Binary alloy on the A15 lattice, with V₁, V₂, V₃, V₅, ε_A and ε_B

The infinite A15 lattice has sites (0,0,0), (2,2,2) of type A and (0,2,−1), (2,−1,0), (2,1,0), (0,2,1), (−1,0,2), (1,0,2) of type B, repeated with periods (4,0,0), (0,4,0) and (0,0,4), with metric R² = x² + y² + z². Each site has an occupation n = 0 or 1, and H = Σ V nᵢnⱼ, counting each pair once, with couplings labelled by symmetry class. A solute atom also costs ε_A on type A and ε_B on type B. A solute atom has n = 1, and a host atom n = 0.

class | R² | example | pairs per site
1 | 4 | (2,−1,0) to (2,1,0), B–B | 3/4
2 | 5 | (0,0,0) to (2,1,0), A–B | 3
3 | 6 | (2,1,0) to (0,2,1), B–B | 3
5 | 13 | (0,0,0) to (2,3,0), A–B | 3

Bound the least energy per site E₀ at each concentration θ from 0 to 1, for (V₁, V₂, V₃, V₅, ε_A, ε_B) = (8, 2, −1, 5, 0, 4), (6, 4, 1, 1, 0, 0), (8, 6, 5, 3, 1, 0), (12, 12, 5, 9, 7, 0) and (5, 4, 3, 5, 0, 0).

With spatial averages θ = ⟨n⟩ and P = ⟨nᵢnⱼ⟩, the energy per site is E = (3/4)V₁P₁ + 3V₂P₂ + 3V₃P₃ + 3V₅P₅ + (1/4)ε_A θ_A + (3/4)ε_B θ_B. An inequality that holds in every state of a small cluster can be averaged over all the cluster's symmetry images. That makes it a linear constraint on these moments in any configuration, periodic or not. Below, a, b, c, … are the values on a cluster's sites, in order, and brackets give the classes of their pairs. Coexisting domains of two structures attain the chord between their points (θ, E). Kanamori's method proves a chord to be E₀ by writing E minus the chord as a sum of nonnegative terms. Overall θ = (θ_A + 3θ_B)/4.

For (8, 2, −1, 5, 0, 4), E = 3θ_B + 6P₁ + 6P₂ − 3P₃ + 15P₅. A search of periodic cells suggests these structures, with moments (θ_A, θ_B, P₁, P₂, P₃, P₅):
I: the pure host; (0, 0, 0, 0, 0, 0); θ = 0, E = 0
II: solute atoms on type A and host atoms on type B; (1, 0, 0, 0, 0, 0); θ = 1/4, E = 0
III: solute atoms only where x + y + z ≡ 1 mod 4 (8-site cell, space group R32); (0, 1/2, 0, 0, 1/4, 0); θ = 3/8, E = 3/4
IV: host atoms on type A and solute atoms on type B; (0, 1, 1, 0, 1, 0); θ = 3/4, E = 6
V: the pure solute; (1, 1, 1, 1, 1, 1); θ = 1, E = 27

On the triangle a (2,−1,0), b (2,1,0), c (1,0,2) [types BBB; ab in class 1; ac, bc in 3], the integer N = a+b−c has ⟨N⟩ = θ_B and ⟨N²⟩ = 3θ_B + 2P₁ − 4P₃, so N(N−1) ≥ 0 gives L₁ = θ_B + P₁ − 2P₃ ≥ 0.
Chord I–II is exact, as E = (3/2)L₁ + (3/2)θ_B + (9/2)P₁ + 6P₂ + 15P₅ ≥ 0.
On the triangle a (0,0,0), b (2,1,0), c (2,3,0) [types ABB; bc in 1; ab in 2; ac in 5], (a+b+c−1)(a+b+c−2) ≥ 0 gives L₂ = 1 − θ_A − 2θ_B + P₁ + P₂ + P₅ ≥ 0.
Chord II–III is exact, as E − (6θ − 3/2) = (3/2)L₁ + (3/2)L₂ + 3P₁ + (9/2)P₂ + (27/2)P₅ ≥ 0.
Chord III–IV is exact, as E − (14θ − 9/2) = (3/2)L₁ + (9/2)L₂ + θ_A + (3/2)P₂ + (21/2)P₅ ≥ 0.
On (0,0,0), (2,3,0) [types AB; in class 5], L₃ = ⟨(1−a)(1−b)⟩ = 1 − θ_A − θ_B + P₅ ≥ 0.
On (0,0,0), (2,1,0) [types AB; in class 2], L₄ = ⟨(1−a)(1−b)⟩ = 1 − θ_A − θ_B + P₂ ≥ 0.
On (2,1,0), (0,2,1) [types BB; in class 3], L₅ = ⟨(1−a)(1−b)⟩ = 1 − 2θ_B + P₃ ≥ 0.
Chord IV–V is exact, as E − (84θ − 57) = 6L₁ + 15L₃ + 6L₄ + 9L₅ + 27(1 − θ_B) ≥ 0.

The formation energies E − 27θ are −27/4 (II), −75/8 (III) and −57/4 (IV). A linear program at fixed θ also bounds E₀, starting from the range that the one-site moments leave each term alone (Fréchet's inequalities). The table gives its bound at the θ of II, III and IV as larger clusters are admitted, and the worst gap there, relative to the 39/4 by which IV beats a random arrangement with the same θ, which has E = 63/4.

θ | 1/4 | 3/8 | 3/4 | gap
each term alone (Fréchet) | 0 | 0 | 6 | 7.7%
plus L on ≤ 3 sites | 0 | 3/4 | 6 | 0

For (6, 4, 1, 1, 0, 0), E = (9/2)P₁ + 12P₂ + 3P₃ + 3P₅. The candidates are:
I: θ = 0, E = 0
II: θ = 1/4, E = 0
III: θ = 3/8, E = 3/4
VI: host atoms only at (1,0,−2), (2,2,−2), (−2,−1,0), (0,0,0), (4,0,0), (0,4,0), (2,5,0), (0,2,1), (2,−2,2), (3,0,2), (−2,2,2), (2,2,2), (0,−2,3), (0,0,4), with periods (4,4,4), (4,−4,4), (−4,4,4) (32-site cell, space group I-43d); (0, 3/4, 1/2, 0, 1/2, 0); θ = 9/16, E = 15/4
IV: θ = 3/4, E = 15/2
V: θ = 1, E = 45/2

Chord I–II is exact, as E = (9/2)P₁ + 12P₂ + 3P₃ + 3P₅ ≥ 0.
On the tetrahedron a (0,0,0), b (2,1,0), c (2,3,0), d (0,2,1) [types ABBB; bc in 1; ab, ad in 2; bd, cd in 3; ac in 5], N = a+b+c+d has ⟨N⟩ = θ_A + 3θ_B and ⟨N²⟩ = θ_A + 3θ_B + 2P₁ + 4P₂ + 4P₃ + 2P₅, so (N−1)(N−2) ≥ 0 gives L₆ = 1 − θ_A − 3θ_B + P₁ + 2P₂ + 2P₃ + P₅ ≥ 0.
Chord II–III is exact, as E − (6θ − 3/2) = (3/2)L₆ + 3P₁ + 9P₂ + (3/2)P₅ ≥ 0.
On (2,−1,0), (0,0,0), (2,1,0) [types BAB; ac in 1; ab, bc in 2], (a+b+c−1)(a+b+c−2) ≥ 0 gives L₇ = 1 − θ_A − 2θ_B + P₁ + 2P₂ ≥ 0.
On a (2,−1,0), b (0,0,0), c (2,1,0), d (1,0,2), e (3,0,2) [types BABBB; ac, de in 1; ab, bc, bd in 2; ad, ae, cd, ce in 3; be in 5], N = a+b+c+d+e has ⟨N⟩ = θ_A + 4θ_B and ⟨N²⟩ = θ_A + 4θ_B + 4P₁ + 6P₂ + 8P₃ + 2P₅, so (N−2)(N−3) ≥ 0 gives L₈ = 3 − 2θ_A − 8θ_B + 2P₁ + 3P₂ + 4P₃ + P₅ ≥ 0.
Chord III–VI is exact, as E − (16θ − 21/4) = (9/4)L₂ + (3/4)L₇ + (3/4)L₈ + (1/2)θ_A + 6P₂ ≥ 0.
On (0,0,0), (2,1,0), (3,0,2) [types ABB; ab in 2; bc in 3; ac in 5], (a+b+c−1)(a+b+c−2) ≥ 0 gives L₉ = 1 − θ_A − 2θ_B + P₂ + P₃ + P₅ ≥ 0.
Chord VI–IV is exact, as E − (20θ − 15/2) = (5/2)L₂ + (5/2)L₅ + 2L₇ + (1/2)L₉ + 5P₂ ≥ 0.
Chord IV–V is exact, as E − (60θ − 75/2) = (9/2)L₁ + 3L₃ + 12L₄ + 12L₅ + (21/2)(1 − θ_B) ≥ 0.
The formation energies E − (45/2)θ are −45/8 (II), −123/16 (III), −285/32 (VI) and −75/8 (IV).

For (8, 6, 5, 3, 1, 0), E = (1/4)θ_A + 6P₁ + 18P₂ + 15P₃ + 9P₅. The candidates are:
I: θ = 0, E = 0
VII: solute atoms only at (1,0,−2), (−2,−1,0), (2,5,0), (0,2,1), (3,0,2), (0,−2,3), with periods (4,4,4), (4,−4,4), (−4,4,4) (32-site cell, space group I-43d); (0, 1/4, 0, 0, 0, 0); θ = 3/16, E = 0
II: θ = 1/4, E = 1/4
VIII: solute atoms only at (3,0,−2), (0,2,−1), (2,−1,0), (0,2,1), (1,0,2), (2,1,4), with periods (4,0,0), (0,4,4), (0,4,−4) (16-site cell, space group P-4n2); (0, 1/2, 1/6, 0, 1/6, 0); θ = 3/8, E = 7/2
IX: solute atoms only where 3y + z ≡ 1, 2, 3, 6 mod 8 (16-site cell, space group P4₂/mnm); (0, 2/3, 1/2, 0, 1/3, 0); θ = 1/2, E = 8
VI: θ = 9/16, E = 21/2
IV: θ = 3/4, E = 21
V: θ = 1, E = 193/4

Chord I–VII is exact, as E = (1/4)θ_A + 6P₁ + 18P₂ + 15P₃ + 9P₅ ≥ 0.
On the sites of L₈, N = a+b+c+d+e has ⟨N⟩ = θ_A + 4θ_B and ⟨N²⟩ = θ_A + 4θ_B + 4P₁ + 6P₂ + 8P₃ + 2P₅, so (N−1)(N−2) ≥ 0 gives L₁₀ = 1 − θ_A − 4θ_B + 2P₁ + 3P₂ + 4P₃ + P₅ ≥ 0.
Chord VII–II is exact, as E − (4θ − 3/4) = (3/4)L₁₀ + (9/2)P₁ + (63/4)P₂ + 12P₃ + (33/4)P₅ ≥ 0.
On the tetrahedron a (0,0,0), b (2,1,0), c (0,2,1), d (1,0,2) [types ABBB; ab, ac, ad in 2; bc, bd, cd in 3], N = a+b+c+d has ⟨N⟩ = θ_A + 3θ_B and ⟨N²⟩ = θ_A + 3θ_B + 6P₂ + 6P₃, so (N−1)(N−2) ≥ 0 gives L₁₁ = 1 − θ_A − 3θ_B + 3P₂ + 3P₃ ≥ 0.
Chord II–VIII is exact, as E − (26θ − 25/4) = (9/2)L₆ + (3/4)L₁₀ + L₁₁ + (15/4)P₂ + (15/4)P₅ ≥ 0.
On the sites of L₈, N = a+2b+c+d+e has ⟨N⟩ = 2θ_A + 4θ_B and ⟨N²⟩ = 4θ_A + 4θ_B + 4P₁ + 12P₂ + 8P₃ + 4P₅, so (N−2)(N−3) ≥ 0 gives L₁₂ = 3 − 3θ_A − 8θ_B + 2P₁ + 6P₂ + 4P₃ + 2P₅ ≥ 0.
Chord VIII–IX is exact, as E − (36θ − 10) = (5/4)L₈ + L₁₁ + (7/4)L₁₂ + (3/4)P₂ + (17/4)P₅ ≥ 0.
Chord IX–VI is exact, as E − (40θ − 12) = (9/4)L₈ + 3L₉ + (3/4)L₁₂ + (15/4)P₂ + (9/4)P₅ ≥ 0.
On the sites of L₆, N = a+b+c+d has ⟨N⟩ = θ_A + 3θ_B and ⟨N²⟩ = θ_A + 3θ_B + 2P₁ + 4P₂ + 4P₃ + 2P₅, so (N−2)(N−3) ≥ 0 gives L₁₃ = 3 − 2θ_A − 6θ_B + P₁ + 2P₂ + 2P₃ + P₅ ≥ 0.
Chord VI–IV is exact, as E − (56θ − 21) = (5/4)L₅ + (7/4)L₉ + 6L₁₃ + (17/4)P₂ + (5/4)P₅ ≥ 0.
Chord IV–V is exact, as E − (109θ − 243/4) = 6L₁ + 9L₃ + 18L₄ + 27L₅ + (27/4)(1 − θ_B) ≥ 0.
The formation energies E − (193/4)θ are −579/64 (VII), −189/16 (II), −467/32 (VIII), −129/8 (IX), −1065/64 (VI) and −243/16 (IV).

For (12, 12, 5, 9, 7, 0), E = (7/4)θ_A + 9P₁ + 36P₂ + 15P₃ + 27P₅. The candidates are:
I: θ = 0, E = 0
VII: θ = 3/16, E = 0
III: θ = 3/8, E = 15/4
VI: θ = 9/16, E = 12
IV: θ = 3/4, E = 24
V: θ = 1, E = 355/4

Chord I–VII is exact, as E = (7/4)θ_A + 9P₁ + 36P₂ + 15P₃ + 27P₅ ≥ 0.
Chord VII–III is exact, as E − (20θ − 15/4) = (15/4)L₁₀ + (1/2)θ_A + (3/2)P₁ + (99/4)P₂ + (93/4)P₅ ≥ 0.
Chord III–VI is exact, as E − (44θ − 51/4) = (3/2)L₂ + (7/2)L₈ + (1/4)L₁₂ + (45/2)P₂ + (43/2)P₅ ≥ 0.
Chord VI–IV is exact, as E − (64θ − 24) = (3/2)L₂ + (15/2)L₁₃ + (9/4)θ_A + (39/2)P₂ + 18P₅ ≥ 0.
Chord IV–V is exact, as E − (259θ − 681/4) = 9L₁ + 27L₃ + 36L₄ + 33L₅ + (297/4)(1 − θ_B) ≥ 0.
The formation energies E − (355/4)θ are −1065/64 (VII), −945/32 (III), −2427/64 (VI) and −681/16 (IV).

For (5, 4, 3, 5, 0, 0), E = (15/4)P₁ + 12P₂ + 9P₃ + 15P₅. The candidates are:
I: θ = 0, E = 0
II: θ = 1/4, E = 0
VIII: θ = 3/8, E = 17/8
IX: θ = 1/2, E = 39/8
VI: θ = 9/16, E = 51/8
IV: θ = 3/4, E = 51/4
V: θ = 1, E = 159/4

Chord I–II is exact, as E = (15/4)P₁ + 12P₂ + 9P₃ + 15P₅ ≥ 0.
Chord II–VIII is exact, as E − (17θ − 17/4) = (15/16)L₁₀ + (1/2)L₁₁ + (15/16)L₁₂ + (33/16)P₂ + (195/16)P₅ ≥ 0.
Chord VIII–IX is exact, as E − (22θ − 49/8) = (5/8)L₈ + (1/2)L₁₁ + (5/4)L₁₂ + (9/8)P₂ + (95/8)P₅ ≥ 0.
Chord IX–VI is exact, as E − (24θ − 57/8) = (9/8)L₈ + (3/2)L₉ + (3/4)L₁₂ + (21/8)P₂ + (87/8)P₅ ≥ 0.
Chord VI–IV is exact, as E − (34θ − 51/4) = (3/2)L₉ + (15/4)L₁₃ + (1/2)θ_A + 3P₂ + (39/4)P₅ ≥ 0.
Chord IV–V is exact, as E − (108θ − 273/4) = (15/4)L₁ + 15L₃ + 12L₄ + (33/2)L₅ + (99/4)(1 − θ_B) ≥ 0.
The formation energies E − (159/4)θ are −159/16 (II), −409/32 (VIII), −15 (IX), −1023/64 (VI) and −273/16 (IV).

The searches whose results were kept took 0.03 s, with candidate clusters and inequalities already listed.